A moment bootstrap for the ionic Hubbard model on a chain with four-rings, pentagons and five sites per cell at n = 3/2

Spin-½ electrons move on an infinite one-dimensional lattice with sites A, B, C, D and E in each cell. Each cell's bonds, with the far end's cell offset in brackets, are of three types:
  α: A–B, A–E, B–A(1), E–A(1)
  β: B–D, C–E
  γ: C–D
Coordination numbers are 4 for A, 3 for B and E, and 2 for C and D.

  H = −Σ_bonds t T_ij + Σ_sites [U d_i + ε n_i],

with T_ij = Σ_σ (c†_iσ c_jσ + h.c.), n_i = n_i↑ + n_i↓ and d_i = n_i↑ n_i↓. Here t = 1 and U = 8; ε = 0.5 on A; ε = −0.5 on B, C, D and E. There are n = 3/2 electrons per site, or 15/2 per cell, and e is the ground-state energy per site. Which families of operators raise the lower bound on e most?

Bounds on e are rounded outwards (lower ones down, upper ones up). Gaps and percentages come from the rounded bounds.

For any operators O_a, the matrix ⟨O_a† O_b⟩ is positive semidefinite. The expectation values (moments) of a ground state averaged over the symmetries of H obey this. So the least energy of all symmetric moments that do, and that have the given density, is a lower bound, which a sum of squares certifies. Sites are named by position, so B1 is site B of cell 1. The equations of motion
  [c↑(A1), H] = −[c↑(B0) + c↑(E0) + c↑(B1) + c↑(E1)] + 0.5 c↑(A1) + 8 n↓(A1) c↑(A1),
  [c↑(B0), H] = −[c↑(A0) + c↑(D0) + c↑(A1)] − 0.5 c↑(B0) + 8 n↓(B0) c↑(B0),
  [c↑(C0), H] = −0.5 c↑(C0) + 8 n↓(C0) c↑(C0) − [c↑(D0) + c↑(E0)]
suggest which O to try.

Positive density matrices on single bonds, kept throughout, give e ≥ 2.1499. At that optimum the amplitudes g = ⟨c†_i↑ c_j↑⟩ around site A have Σg² = 4 × 0.2505² ≈ 0.251, above Pauli's limit ⟨n↑⟩(1 − ⟨n↑⟩) = 0.747 × 0.253 ≈ 0.189. Operators are taken from windows: those of radius 0 to 4, counted in bonds, around the sites B0 D0 hold 2, 5, 10, 16 and 20 sites. Taking as O every c_i and c†_i in the largest window gives 2.4577. That optimum has Σg² = 4 × 0.197² ≈ 0.155. The site is empty, spin up, spin down or doubly occupied with probabilities 0.0005, 0.37275, 0.37275 and 0.2540, for which Cauchy–Schwarz allows 0.37275(√0.0005 + √0.2540)² ≈ 0.103, so no state has these moments. Adding b_iσ = (2n_i,−σ − 1)c_iσ gives 2.5399. With windows of radius 0, 1, 2, 3 and 4 this bound is 2.1499, 2.3842, 2.5245, 2.5377 and 2.5399.

Upper bounds come from trial states. Uncorrelated sites, filled at random so as to minimize just the on-site terms, have energy 3.45. A Hartree–Fock state in a doubled cell (local spins up to 0.36, a net spin of 0.15 per site, densities that differ by up to 0.25 on equivalent sites) gives e ≤ 2.7753. Matrix-product states of bond dimension 16, 40 and 100 give e ≤ 2.6821, 2.6714 and 2.6690. A gap is the distance from a lower bound to 2.6690, relative to the energy 3.45 − 2.6690 = 0.7810 gained over the uncorrelated sites.

Each round now tries every remaining family and keeps the best. One-site operators fill the window of radius 2, and the others that of radius 1, which has 4 bonds. Here a pair i, j is a bond; a triple i, j, k is any three connected sites; l is two bonds from i; ñ_i = n_i − 1; S is the spin. Adjoints and all spin components are included. The 3-site ρ is the density matrix of the sites B0 C0 D0, A0 B0 E0, A0 B0 D0, A0 B0 A1, B0 A1 B1 and B0 A1 E1. A ground state also has ⟨[H, O]⟩ = 0, which is tried for number-conserving O of low degree whose equation needs no new moments. Each entry is the rise of the rounded lower bound, in percent of the distance 0.1291 from 2.5399 to the upper bound, and 0 stands for anything under 0.05.
family | new moments at first | round 1 | round 2 | round 3 | round 4 | round 5 | round 6
{n_i, n_i², S_i, c†_i c_j} | 110 | 8.0 | 0.3 | 1.2 | 0.9 | 0.8 | 0.6
{c_i c_i, c_i c_j} | 35 | 1.5 | 0 | 0 | 0 | 0 | 0
ñ_i c_j | 148 | 20.0 | 3.2 | 2.6 | 1.9 | 1.9 | 1.9
S_i c_j | 152 | 38.1 | kept | kept | kept | kept | kept
c†_i c_j c_j | 146 | 4.5 | 1.8 | 2.3 | 1.0 | 1.0 | 1.4
S_i S_j | 9 | 0 | 0 | 0 | 0 | 0 | 0
{c†_i b_j, b†_i b_j} | 77 | 20.0 | 0.5 | 0 | 0 | 0 | 0
S_i b_j | 152 | 31.8 | 5.2 | 4.3 | 2.7 | kept | kept
c_i c_j c_k | 46 | 0 | 0 | 0 | 0.1 | 0 | 0
S_i c_l | 164 | 7.0 | 8.3 | kept | kept | kept | kept
S_i S_l | 17 | 0 | 0 | 0 | 0 | 0 | 0
3-site ρ | 336 | 22.5 | 5.3 | 5.7 | kept | kept | kept
⟨[H, O]⟩ = 0 | 0 | 6.7 | 1.4 | 1.1 | 2.2 | 2.1 | kept
Most of what S_i b_j offered in round 1 is also supplied by S_i c_j. Most of what {c†_i b_j, b†_i b_j} offered in round 1 is also supplied by S_i c_j.

In the ladder each row adds to those above it. The last columns are some uncertified means at one optimum. Sums and limits use their unrounded values.
added | moments | largest matrix | seconds for this solve alone | lower bound | gap | d_i on A | d_i on B and E | d_i on C and D | T_ij on α | T_ij on β | Σg² | its Cauchy–Schwarz limit
bonds only | 34 | 4 | <0.1 | 2.1499 | 66% | 0.494 | 0.504 | 0.500 | 1.002 | 0.997 | 0.251 | 0.133
c_i | 63 | 20 | <0.1 | 2.4577 | 27% | 0.254 | 0.551 | 0.572 | 0.788 | 0.656 | 0.155 | 0.103
b_i | 134 | 40 | <0.1 | 2.5399 | 17% | 0.405 | 0.564 | 0.486 | 0.649 | 0.734 | 0.105 | 0.139
S_i c_j | 286 | 48 | 0.2 | 2.5891 | 10% | 0.318 | 0.561 | 0.542 | 0.673 | 0.656 | 0.113 | 0.150
S_i c_l | 447 | 60 | 0.4 | 2.5998 | 8.9% | 0.338 | 0.554 | 0.540 | 0.670 | 0.651 | 0.112 | 0.155
3-site ρ | 724 | 60 | 0.9 | 2.6072 | 7.9% | 0.327 | 0.553 | 0.548 | 0.677 | 0.638 | 0.115 | 0.158
S_i b_j | 871 | 68 | 1 | 2.6107 | 7.5% | 0.323 | 0.552 | 0.552 | 0.680 | 0.635 | 0.116 | 0.159
⟨[H, O]⟩ = 0 | 871 | 68 | 1 | 2.6134 | 7.1% | 0.302 | 0.567 | 0.550 | 0.683 | 0.620 | 0.117 | 0.163
ñ_i c_j | 1006 | 76 | 1 | 2.6158 | 6.8% | 0.304 | 0.566 | 0.549 | 0.684 | 0.616 | 0.117 | 0.164
all the others at once | 1401 | 84 | 3 | 2.6192 | 6.4% | 0.299 | 0.570 | 0.549 | 0.681 | 0.616 | 0.116 | 0.163

From the bound 2.6158 after round 6, leaving out c_i costs 0.1005; b_i costs 0.0669; S_i c_l costs 0.0122; S_i c_j costs 0.0121; 3-site ρ costs 0.0058; S_i b_j costs 0.0040; ⟨[H, O]⟩ = 0 costs 0.0027; ñ_i c_j costs 0.0024.

The gap 0.0498 of the best bound splits among the terms of H by the difference of their uncertified means:
term | coefficient per site | mean in the bound | in the best trial state | part of the gap
d_i on A | 1.6 | 0.29947 | 0.35136 | 0.083
n_i on A | 0.1 | 1.27834 | 1.32219 | 0.004
d_i on B and E | 3.2 | 0.57005 | 0.54961 | −0.065
n_i on B and E | −0.2 | 1.56316 | 1.54060 | 0.005
d_i on C and D | 3.2 | 0.54865 | 0.54902 | 0.001
n_i on C and D | −0.2 | 1.54767 | 1.54831 | −0.0001
T_ij on α bonds | −0.8 | 0.68125 | 0.66850 | 0.010
T_ij on β bonds | −0.4 | 0.61590 | 0.61284 | 0.001
T_ij on γ bonds | −0.2 | 0.77043 | 0.71681 | 0.011

Result: 2.6192 ≤ e ≤ 2.6690, a gap of 6.4%. The best mean-field energy found, 2.7753, is too high by 0.1063 to 0.1561.